Quenched free energy of a disordered Ising ladder

Ising spins ± sit on an infinite two-leg ladder. A step adds a rung, with weight u if its spins are equal or v if not, times x and y for equal spins along the first and second leg. Steps are independently of type A with u = 1 or B with u = 3, with probabilities 2/3 and 1/3, and x = 2, y = 3 and v = 1 throughout. Bound γ = lim ⟨ln Z⟩/N = −βf per step.

Bounds are rounded outwards (lower ones down, upper ones up), as are the least and greatest ratios below. Gaps come from the printed numbers.

The state is the last rung, parallel or opposite. From the old state (row) to the new (column), the transfer matrices are A = [7 5; 5 7] and B = [21 5; 15 7].

By Jensen, averaging Z itself bounds γ from above: (2/3)A + (1/3)B = [35 15; 25 21]/3 has the characteristic polynomial 3λ² − 56λ + 120 and top eigenvalue (28 + 2√106)/3 ≈ 16.1971, so γ ≤ 2.7849. Multiplying each type's matrix by some c > 0 only adds ⟨ln c⟩ to γ, but can improve this annealed bound (Morita). Annealing shifts the types' frequencies to 0.488 and 0.512, and c = (2, 1) counters that. It gives [49 25; 35 35]/3, with eigenvalue (42 + 2√231)/3 ≈ 24.1325, and subtracting (2/3) ln 2 leaves γ ≤ 2.7215. Such weights on runs of 2, 3 and 4 steps give 2.7213059, 2.7213050 and 2.7213050. From below, ln Z is convex in the entries' logarithms, so each entry may be replaced by its geometric mean: [10.09575 5; 7.211248 7] has eigenvalue 14.7489, and γ ≥ 2.6911.

End the product of matrices with the column e = (1, 1), which doesn't change γ. A step M after the k steps W multiplies Z by a weighted mean of the ratios of WMe's components to We's, whatever came earlier. So the mean logarithms of the least and greatest ratio bound γ.
k = 0: Ae = (12, 12): 12; Be = (26, 22): 22 to 26. So (2/3) ln 12 + (1/3) ln 22 ≤ γ ≤ (2/3) ln 12 + (1/3) ln 26, or 2.686 ≤ γ ≤ 2.743.
k = 1: AAe = (144, 144): 12; ABe = (292, 284): 71/3 to 73/3; BAe = (312, 264): 12; BBe = (656, 544): 272/11 to 328/13. So (2/3) ln 12 + (2/9) ln(71/3) + (1/9) ln(272/11) ≤ γ ≤ (2/3) ln 12 + (2/9) ln(73/3) + (1/9) ln(328/13), or 2.7161 ≤ γ ≤ 2.7246.
k = 2: AAAe = (1728, 1728): 12; AABe = (3464, 3448): 431/18 to 433/18; ABAe = (3504, 3408): 12; ABBe = (7312, 7088): 1772/71 to 1828/73; BAAe = (3744, 3168): 12; BABe = (7552, 6368): 796/33 to 944/39; BBAe = (7872, 6528): 12; BBBe = (16496, 13648): 853/34 to 1031/41. So 2.7205 ≤ γ ≤ 2.7219.
k = 3: AAAAe = (20736, 20736): 12; AAABe = (41488, 41456): 23.990 to 24.010; AABAe = (41568, 41376): 12; AABBe = (86624, 86176): 24.993 to 25.007; ABAAe = (42048, 40896): 12; ABABe = (84704, 82336): 24.159 to 24.174; ABBAe = (87744, 85056): 12; ABBBe = (183712, 178016): 25.115 to 25.125; BAAAe = (44928, 38016): 12; BAABe = (89984, 76096): 2378/99 to 24.035; BABAe = (90624, 76416): 12; BABBe = (188992, 159296): 25.015 to 25.026; BBAAe = (94464, 78336): 12; BBABe = (190432, 157856): 24.181 to 24.192; BBBAe = (197952, 163776): 12; BBBBe = (414656, 342976): 25.130 to 25.137. The unrounded ratios give 2.72118 ≤ γ ≤ 2.72139.

Gaps are relative to the plain annealed bound's excess over the last row's midpoint, 0.0636.
k | sequences | γ ≥ | γ ≤ | gap | time
3 | 16 | 2.72118 | 2.72139 | 0.33% | <0.01 s
4 | 32 | 2.721287 | 2.721317 | 0.047% | <0.01 s
5 | 64 | 2.7213022 | 2.7213067 | 0.0071% | <0.01 s
6 | 128 | 2.72130452 | 2.72130520 | 0.0011% | <0.01 s

The periodic chain ABA = [1904 1600; 1840 1568] grows at 2.7163 per step, below γ. Long pure stretches, with eigenvalues 12 and 14 + 2√31, give 2.7314, above γ.